The mixture A₃B₂C₂ in a one-dimensional trap, with contact forces

Three bosons A of mass 6, two bosons B of mass 3 and two bosons C of mass 1 move in ℝ, each with p²/2m + ½mx² (ħ = ω = 1). A pair at distance r has V = 0 for AA, V = 0.1δ(r) for AB, V = −0.4δ(r) for AC, V = 0 for BB, V = −0.3δ(r) for BC and V = 0.1δ(r) for CC. E is the ground-state energy.

Bounds, including those on the pairs' levels, are rounded outwards (lower ones down, upper ones up). The gap and percentages come from the printed numbers.

The total mass is 18 + 6 + 2 = 26. Post's identity makes H − 1/2 a sum of pair terms ½wp² + ½kr² + V, with k = mm′/26 and w = (m + m′)²/(26mm′). For gδ(r) the lowest level is η√(wk), where 2Γ(¾ − η/2)/Γ(¼ − η/2) = −γ and γ = g/(w³k)^¼.
pair | number | k | w | √(wk) | γ | η | level ≥
AA | 3 | 18/13 | 2/13 | 0.4615 | 0 | 0.5000 | 0.2307
AB | 6 | 9/13 | 9/52 | 0.34615 | 0.40855 | 0.69730 | 0.2413
AC | 6 | 3/13 | 49/156 | 0.2692 | −1.3755 | −0.8412 | −0.2265
BB | 1 | 9/26 | 2/13 | 0.23077 | 0 | 0.50000 | 0.1153
BC | 4 | 3/26 | 8/39 | 0.1538 | −1.68875 | −1.3493 | −0.2076
CC | 1 | 1/26 | 2/13 | 0.07692 | 0.9192 | 0.8708 | 0.0669
So E ≥ 0.5 + 3 × 0.2307 + 6 × 0.2413 − 6 × 0.2265 + 0.1153 − 4 × 0.2076 + 0.0669 = 0.6327.

The internal kinetic energy of A₃, B₂ and C₂ can be reshared, since any normalized mix of pᵢ − P/N, pⱼ − P′/N′ and two species' relative momentum is conjugate to r, with P and P′ their total momenta. A share s from N bosons of total mass M gives like pairs w = 4s/M, and n unlike pairs √w = Σ√(s(N − 1)²/Mn) + √((M + M′)²/26MM′n). A gives 0.404 (was 9/13) to AA, 0.108 (was 3/13) to AB and 0.488 (was 1/13) to AC; B gives 0.309 (was 9/13) to AB, 0.128 (was 3/13) to BB and 0.563 (was 1/13) to BC; C gives 0.699 (was 9/13) to AC, 0.283 (was 3/13) to BC and 0.018 (was 1/13) to CC (90 ms to optimize).
pair | w, rounded down | √(wk) | γ | η | level ≥
AA | 0.404 × 2/9 ≥ 0.089777 | 0.35257 | 0 | 0.50000 | 0.1762
AB | [√(0.108 × 1/27) + √(0.309 × 1/36) + √(4/117)]² ≥ 0.11613 | 0.28354 | 0.5511 | 0.75267 | 0.2134
AC | [√(0.488 × 1/27) + √(0.699 × 1/12) + √(25/351)]² ≥ 0.41302 | 0.3087 | −1.12018 | −0.4895 | −0.1512
BB | 0.128 × 2/3 ≥ 0.085333 | 0.1719 | 0 | 0.5000 | 0.0859
BC | [√(0.563 × 1/24) + √(0.283 × 1/8) + √(2/39)]² ≥ 0.32228 | 0.1928 | −1.2034 | −0.5982 | −0.1154
CC | 0.018 × 2 ≥ 0.036000 | 0.03721 | 2.732 | 1.1659 | 0.0433
Now E ≥ 0.5 + 3 × 0.1762 + 6 × 0.2134 − 6 × 0.1512 + 0.0859 − 4 × 0.1154 + 0.0433 = 1.0694.

From above take exp(−½Σar²), with a = 1.5 for AA, 0.58 for AB, 0.54 for AC, 0.37 for BB, 0.27 for BC and 0.024 for CC. A pair has ⟨r²⟩ = (1/2)R and ⟨δ⟩ = 1/√(πR), where R is its resistance in a network of conductances a. Modes within A have stiffness 3 × 1.5 + 2 × 0.58 + 2 × 0.54 = 6.74, within B have stiffness 3 × 0.58 + 2 × 0.37 + 2 × 0.27 = 3.02 and within C have stiffness 3 × 0.54 + 2 × 0.27 + 2 × 0.024 = 2.208. Energies are rounded up.
pair | R | (1/4)a(1/m + 1/m′) | (1/4)kR | ⟨V⟩ | all such pairs
AA | 2/6.74 ≈ 0.2967 | 0.1250 | 0.1028 | 0 | 0.6834
AB | (2/3)/6.74 + (1/2)/3.02 + 1/4.290 ≈ 0.4976 | 0.0725 | 0.0862 | 0.0800 | 1.4322
AC | (2/3)/6.74 + (1/2)/2.208 + 1/4.064 ≈ 0.5714 | 0.1575 | 0.0330 | −0.2985 | −0.6480
BB | 2/3.02 ≈ 0.6623 | 0.0617 | 0.0574 | 0 | 0.1191
BC | (1/2)/3.02 + (1/2)/2.208 + 1/2.758 ≈ 0.7546 | 0.0900 | 0.0218 | −0.1948 | −0.3320
CC | 2/2.208 ≈ 0.9058 | 0.0120 | 0.0088 | 0.0593 | 0.0801
With the centre of mass, E ≤ 1.8348.

So 1.0694 ≤ E ≤ 1.8348. The gap 0.7654 is 25% of the trial state's Σ|⟨V⟩| = 3.11, and resharing closed 36% of Post's. Gaussians of the unrounded widths overshoot the reshared levels by totals of 0.0067 for AA, 0.0669 for AB, 0.3984 for AC, 0.0037 for BB, 0.1967 for BC and 0.0347 for CC, leaving 0.0583 for the trial state's extra kinetic energy and rounding. Attraction wins, as E is below the free 3.5.

Changing only AB gives:
V for AB | A's share to AB | Post | reshared | upper
−0.1δ(r) | 0.234 | −0.341 | 0.035 | 0.792
0.05δ(r) | 0.11 | 0.444 | 0.877 | 1.589
0.2δ(r) | 0.132 | 0.931 | 1.354 | 2.297